Bottom of the lowest band, from local energies, in a rectangular lattice with plane group p2gg

A particle in the infinite continuum has H = −∇² + V, where

V = −2 C₁ + 1.5 C₂
C₁ = cos x cos y
C₂ = sin x sin 2y

The coordinates are the phases bᵢ·r of the cell's reciprocal basis, so ∇² = ∂x² + 0.75∂y², with energies in units of ħ²b₁²/2m. Reciprocal vectors G = (h, j) have integer entries, and |G|² = h² + 0.75j². Bound the least energy E₀, which is measured from V's mean.

Bounds are rounded outwards (lower ones down, upper ones up). Percentages come from the printed numbers.

Term by term V ≥ −(2×1 + 1.5×1) = −3.5, and subdividing the cell proves V ≥ v = −2.17. To improve on E₀ ≥ −2.17, write H = (∇ + ∇S)†·(∇ + ∇S) + ε, with S real and periodic. Here ε = V + ∇²S − |∇S|² is the local energy of exp(−S). The first term is nonnegative and annihilates exp(−S), so min ε ≤ E₀ ≤ max ε (Barta).

Build S from C₁ and C₂. Each symmetrized wave C below has −∇²C = tC, so its coefficient in ∇Cᵢ·∇Cⱼ is that in CᵢCⱼ times (tᵢ + tⱼ − t)/2.

wave | t | size at most
C₁ | 1.75 | 1
C₂ | 4 | 1
C₃ = cos 2y | 3 | 1
C₄ = cos 2x | 4 | 1
C₅ = sin 2x sin y | 4.75 | 1
C₆ = cos 2x cos 2y | 7 | 1
C₇ = sin 2x sin 3y | 10.75 | 1
C₈ = cos 4y | 12 | 1
C₉ = cos 2x cos 4y | 16 | 1

C₁² = 1/4 + (1/4) C₃ + (1/4) C₄ + (1/4) C₆, so |∇C₁|² = 7/16 + (1/16) C₃ − (1/16) C₄ − (7/16) C₆
C₁C₂ = (1/4) C₅ + (1/4) C₇, so ∇C₁·∇C₂ = (1/8) C₅ − (5/8) C₇
C₂² = 1/4 − (1/4) C₄ − (1/4) C₈ + (1/4) C₉, so |∇C₂|² = 1 − (1/2) C₄ + (1/2) C₈ − C₉

For S = s₁C₁ + s₂C₂, ε has mean −0.4375 s₁² − s₂², and its terms include C₁ times −2 − 1.75 s₁ and C₂ times 1.5 − 4 s₂.

The coefficients −8/7 and 0.375 would make ∇²S cancel V. Tuned for a term-by-term estimate, S = −0.6 C₁ + 0.37 C₂ gives
ε = −0.2944 − 0.95 C₁ + 0.02 C₂ − 0.0225 C₃ + 0.09095 C₄ + 0.0555 C₅ + 0.1575 C₆ − 0.2775 C₇ − 0.06845 C₈ + 0.1369 C₉.
The waves add up to at most 1.7793 in size, so E₀ ≥ −2.074.

Tuned for the true minimum, S = −0.68 C₁ + 0.26 C₂ gives
ε = −0.2699 − 0.81 C₁ + 0.46 C₂ − 0.0289 C₃ + 0.0627 C₄ + 0.0442 C₅ + 0.2023 C₆ − 0.221 C₇ − 0.0338 C₈ + 0.0676 C₉.
Subdivision proves −0.922 ≤ ε ≤ 0.82 everywhere.

Since min ε is concave in S, it can be maximized numerically, and then proved by subdivision. The listed waves join S in order of their terms' sizes in the last ε above. The shortfall is measured from the upper end of −0.61201 ≤ E₀ ≤ −0.61200, which Ritz's method and a Schur complement give in 456 fully symmetric functions (the ground state is positive, so it has that symmetry).

waves in S | rounded coefficients of C₁, C₂ | E₀ ≥ | relative shortfall | time
C₁ and C₂ | −0.68, 0.26 | −0.922 | 51% | 32 ms
+ C₆, C₇ | −0.85, 0.31 | −0.777 | 27% | 42 ms
+ C₄, C₅, C₉ | −0.89, 0.30 | −0.762 | 25% | 74 ms
+ C₃, C₈ | −0.91, 0.33 | −0.694 | 13% | 84 ms
+ 9 more from the previous row's ε | −1.00, 0.34 | −0.636 | 3.9% | 0.2 s
+ 18 more from the previous row's ε | −1.0, 0.35 | −0.6143 | 0.38% | 1.1 s

Second-order perturbation theory gives −2²×(1/4)/1.75 − 1.5²×(1/4)/4 ≈ −0.7121, which is provably too low, by about 16% of |E₀|.

Scale V by λ, and compare the first row's bound and relative shortfall with those of the Schur complement on the 5 functions of least t, which lowers λV among the rest to a floor proved afresh for each λ. Barta's bounds use the unrounded coefficients.

λ | E₀ at most | floor of λV | rounded coefficients in S | Barta | Schur
0.25 | −0.043976 | −0.542 | −0.25, 0.087 | −0.0962 (119%) | −0.043992 (0.036%)
1 | −0.61200 | −2.17 | −0.68, 0.26 | −0.922 (51%) | −0.623 (1.8%)
4 | −5.07 | −8.67 | −1.4, 0.69 | −5.72 (13%) | −6.31 (24%)
16 | −26.9 | −34.7 | −2.8, 1.6 | −28.2 (4.8%) | −37.6 (40%)

Barta's bound is the higher only at λ = 4 and 16.